Rydberg blockade on a king's graph with vacancies (54 atoms), at detuning Δ = 3

54 atoms sit on a square grid of spacing 1 (dots are empty):
  1  2  3  .  4  5  6  7
  8  9  . 10 11 12 13 14
 15 16  . 17  . 18 19 20
  . 21 22  . 23 24 25 26
 27 28 29 30 31  . 32 33
 34 35 36 37 38  . 39 40
  . 41 42 43 44  . 45 46
 47 48 49 50 51 52 53 54
A radius of 1.6 blockades 145 pairs. No such pair may be doubly excited. In units of half the Rabi frequency, H = −Σ σˣᵢ − Δk on the allowed configurations, where k counts excited atoms and Δ = 3. Bound the lowest energy E₀.

Bounds, including those on Hψ/ψ, ⟨k⟩ and the cliques' levels, are rounded outwards (lower ones down, upper ones up). Widths come from the printed bounds.

Keeping the blockade only inside the cliques {1,2,8,9}, {3,10}, {4,5,11,12}, {6,7,13,14}, {15,16,21}, {17,22}, {18,23,24}, {19,20,25,26}, {27,28,34,35}, {29,36}, {30,31,37,38}, {32,33,39,40}, {41,47,48}, {42,43,49,50}, {44,51,52}, {45,46,53,54} enlarges the space, which can only lower the energy. Each clique is then a superatom whose drive grows as √size, with lowest level −(3 + √(9 + 4×4))/2 = −4, −(3 + √(9 + 4×3))/2 > −3.792 and −(3 + √(9 + 4×2))/2 > −3.562, so E₀ ≥ −9×4 − 4×3.792 − 3×3.562 = −61.854. Keeping it inside the larger parts {1…27} and {28…54}, with 30,136 and 19,919 states, certified diagonalization gives E₀ ≥ −31.589 − 28.529 = −60.118.

Off-diagonal elements are ≤ 0, so E₀ ≥ min Hψ/ψ for any ψ > 0 (Barta). The N(k) configurations with k excitations leave at most F(k) atoms free to be excited. Take ψ = 1ᵏ. Then Hψ/ψ (last column) is lowest for an excited set that leaves the most free:
k | N | F | −k − 3k − F ≥
0 | 1 | 54 | −54
1 | 54 | 51 | −55
2 | 1286 | 48 | −56
3 | 17,847 | 45 | −57
4 | 160,727 | 42 | −58
5 | 990,388 | 38 | −58
6 | 4,292,628 | 35 | −59
7 | 13,261,887 | 31 | −59
8 | 29,318,327 | 28 | −60
9 | 46,245,610 | 25 | −61
10 | 51,615,468 | 23 | −63
11 | 40,206,999 | 20 | −64
12 | 21,402,621 | 16 | −64
13 | 7,528,920 | 12 | −64
14 | 1,653,008 | 8 | −64
15 | 202,718 | 4 | −64
16 | 10,468 | 0 | −64
So this ψ gives E₀ ≥ −64.00. From above, ψ = 2.9ᵏ weights the rows by N×8.41ᵏ, mostly k = 11 (1.3%), k = 12 (5.6%), k = 13 (16.7%), k = 14 (30.8%), k = 15 (31.7%) and k = 16 (13.8%). The unrounded weights give ⟨k⟩ ≥ 14.26698, so E₀ ≤ −(3 + 2/2.9)⟨k⟩ ≤ −52.64.

Now let ψ be any function of k. Barta gives E₀ ≥ −63.88 if every ratio r(k) = ψ(k+1)/ψ(k) has F(k)r(k) ≤ 63.88 − 3k − k/r(k−1). Rounding each down:
  r(0) = 63.88/54 → 1.1829
  r(1) = (63.88 − 3 − 1/1.1829)/51 → 1.1771
  r(2) = (63.88 − 6 − 2/1.1771)/48 → 1.1704
  r(3) = (63.88 − 9 − 3/1.1704)/45 → 1.1625
  then 1.1533, 1.1722, 1.1646, 1.1893, 1.184, 1.1711, 1.1017, 1.0447, 1.0245, 1.0159, 1.0123, 1.0155
and finally 63.88 − 48 − 16/1.0155 ≈ 0.12 ≥ 0. This is a tridiagonal eigenproblem with squared off-diagonals (k+1)F(k) = 54, 102, 144, 180, 210, 228, 245, 248, 252, 250, 253, 240, 208, 168, 120, 64. Rayleigh's upper bound replaces F(k) by its mean (k+1)N(k+1)/N(k), giving 54, 95.3, 125, 144, 154, 156, 151, 141, 128, 112, 94.3, 76.7, 59.5, 43.0, 27.6, 13.2.

Barta's and Rayleigh's bounds, each optimized separately, with parameters counted after symmetry and widths relative to the 4.71 that driving provably gains below −48:
  ψ(k), from the two tridiagonal eigenvalues (16 parameters): [−63.88, −52.71], 237%
The larger parts do better from below, and narrow that to [−60.118, −52.71], 157%.

Elsewhere ψ(k) gives [−11.62, −10.43] at Δ = −4, [−30.26, −23.17] at Δ = 0, [−51.39, −39.56] at Δ = 2 and [−323.17, −320.66] at Δ = 20. For large Δ the ends approach −16Δ − 64/Δ and −16Δ − 13.2/Δ.